Freezing one spin at a time: a lower bound for a seven-site piece of the triangular lattice in the Hubbard model

The sites, with one orbital each, lie on a triangular grid:

   1
 2   3   4   5
   6       7

The nine nearest-neighbour bonds are 1–2–3–4–5, 1–3, 2–6, 3–6, 4–7 and 5–7. The Hamiltonian is H = −t Σ hᵢⱼ + U Σ nᵢ↑nᵢ↓, where hᵢⱼ = Σσ (c†ᵢσ cⱼσ + h.c.) hops along a bond. Here t = 1 and U = 3, so energies are in units of t.

We bound E₀, the lowest energy of this finite lattice model with eight electrons, from below using only 7×7 matrices.

Bounds are rounded outwards (lower ones down, upper ones up), unless marked “about”. Gaps and percentages come from the printed numbers.

The one-electron levels are −2.773, −1.919, 0, 0.438, 1, 1.362 and 1.893, so eight free electrons close a shell below a gap of 0.562. Minimizing the one-body part and the interaction separately gives about −5.51. From above, the best determinant found, with Sᶻ = 1, gives −1.888 and a Lanczos vector of spin 0 over 1225 determinants gives E₀ ≤ −2.626, a correlation energy of 0.738.

Every multiplet has a state with four electrons of each spin. Write H = H↑ + H↓, where H↑ has the up spins' one-body terms and half of the interaction. The down electrons don't move in H↑ (a Falicov–Kimball model), so its minimum is found by freezing them on four sites, raising those by 1.5, and filling the lowest four levels. H↓ has the same minimum. There are 35 patterns, in 18 symmetry classes, and all were bounded in interval arithmetic in <0.01 s. These are the lowest eight and the highest two. A bond is cut if just one of its ends holds a frozen electron.

frozen on | equivalent patterns | bonds cut | moving electrons there | energy ≥
{2, 4, 5, 7} | 1 | 4 | 1.41 | −1.7026
{1, 2, 3, 5} | 4 | 5 | 1.38 | −1.6929
{2, 3, 5, 7} | 1 | 7 | 1.53 | −1.6762
{2, 3, 4, 5} | 2 | 6 | 1.46 | −1.6405
{1, 4, 5, 7} | 2 | 3 | 1.42 | −1.5886
{1, 2, 3, 4} | 2 | 4 | 1.27 | −1.5412
{3, 4, 5, 7} | 1 | 3 | 1.32 | −1.5153
{1, 2, 4, 5} | 4 | 6 | 1.59 | −1.4550
{1, 3, 4, 6} | 1 | 5 | 1.28 | −1.1018
{1, 5, 6, 7} | 1 | 6 | 1.87 | −1.0969

With {2, 4, 5, 7} frozen, the filled levels are −2.334, −0.534, 0 and 1.166, and the next is 2.354. Before rounding, the filled levels add up to the table's first energy, so E₀ ≥ 2×(−1.7026) = −3.4052. That closes 73% of the distance from −5.51 to the upper bound and leaves 106% of the correlation energy.

Nothing yet makes the frozen and the moving electrons share one density, as the two spins do at Sᶻ = 0 in any multiplet. Adding Σ wᵢ(nᵢ↑ − nᵢ↓) to H↑ and subtracting it from H↓ leaves H unchanged, and keeps the halves mirror images. A moving electron now pays wᵢ and a frozen one −wᵢ. The table gives mean densities per spin and site for the pattern above, each rounded on its own, and tuned values of w, with w₁ = 0.

equivalent sites | frozen | moving | trial state | w
1, 6 | 0 | 0.87 | 0.66 | 0
2 | 1 | 0.24 | 0.57 | −0.14
3 | 0 | 0.85 | 0.56 | −0.17
4 | 1 | 0.40 | 0.59 | −0.09
5, 7 | 1 | 0.39 | 0.48 | −0.17

lowest patterns now | bonds cut | filled levels' sum ≥ | Σw over the pattern | energy ≥
{1, 2, 3, 6} | 1 | −1.8874 | −0.31 | −1.5774
{1, 4, 5, 7} | 3 | −2.0070 | −0.43 | −1.5770
{1, 2, 3, 5} | 5 | −2.0535 | −0.48 | −1.5735
{1, 2, 3, 4} | 4 | −1.9684 | −0.4 | −1.5684
{2, 4, 5, 7} | 4 | −2.0506 | −0.57 | −1.4806
{1, 2, 4, 6} | 6 | −1.6823 | −0.23 | −1.4523

So E₀ ≥ 2×(−1.5774) = −3.1548, and the gap shrinks by 32%, to 72% of the correlation energy. For other U and electron numbers N the same steps give:

U | N | a lowest pattern at w = 0 | bonds cut | E₀ ≥ | with tuned w | E₀ ≤ (determinant)
−4 | 8 | {1, 4, 5, 6} | 7 | −20.804 | −20.350 | −19.439
0.5 | 8 | {2, 3, 5, 7} | 7 | −7.554 | −7.381 | −7.329
2 | 8 | {2, 3, 5, 7} | 7 | −4.937 | −4.560 | −3.869
4 | 8 | {2, 4, 5, 7} | 4 | −2.058 | −1.861 | −0.308
8 | 8 | {1, 2, 3, 6} | 1 | 2.594 | 2.698 | 4.664
16 | 8 | {1, 2, 3, 6} | 1 | 10.722 | 11.034 | 13.048
3 | 2 | {5} | 2 | −5.485 | −5.169 | −4.998
3 | 4 | {1, 6} | 4 | −8.505 | −8.069 | −7.596
3 | 6 | {2, 5, 7} | 5 | −7.141 | −6.880 | −5.806
3 | 10 | {1, 2, 3, 4, 6} | 2 | 2.681 | 3.348 | 3.868
3 | 12 | {1, 3, 4, 5, 6, 7} | 3 | 11.216 | 11.575 | 11.746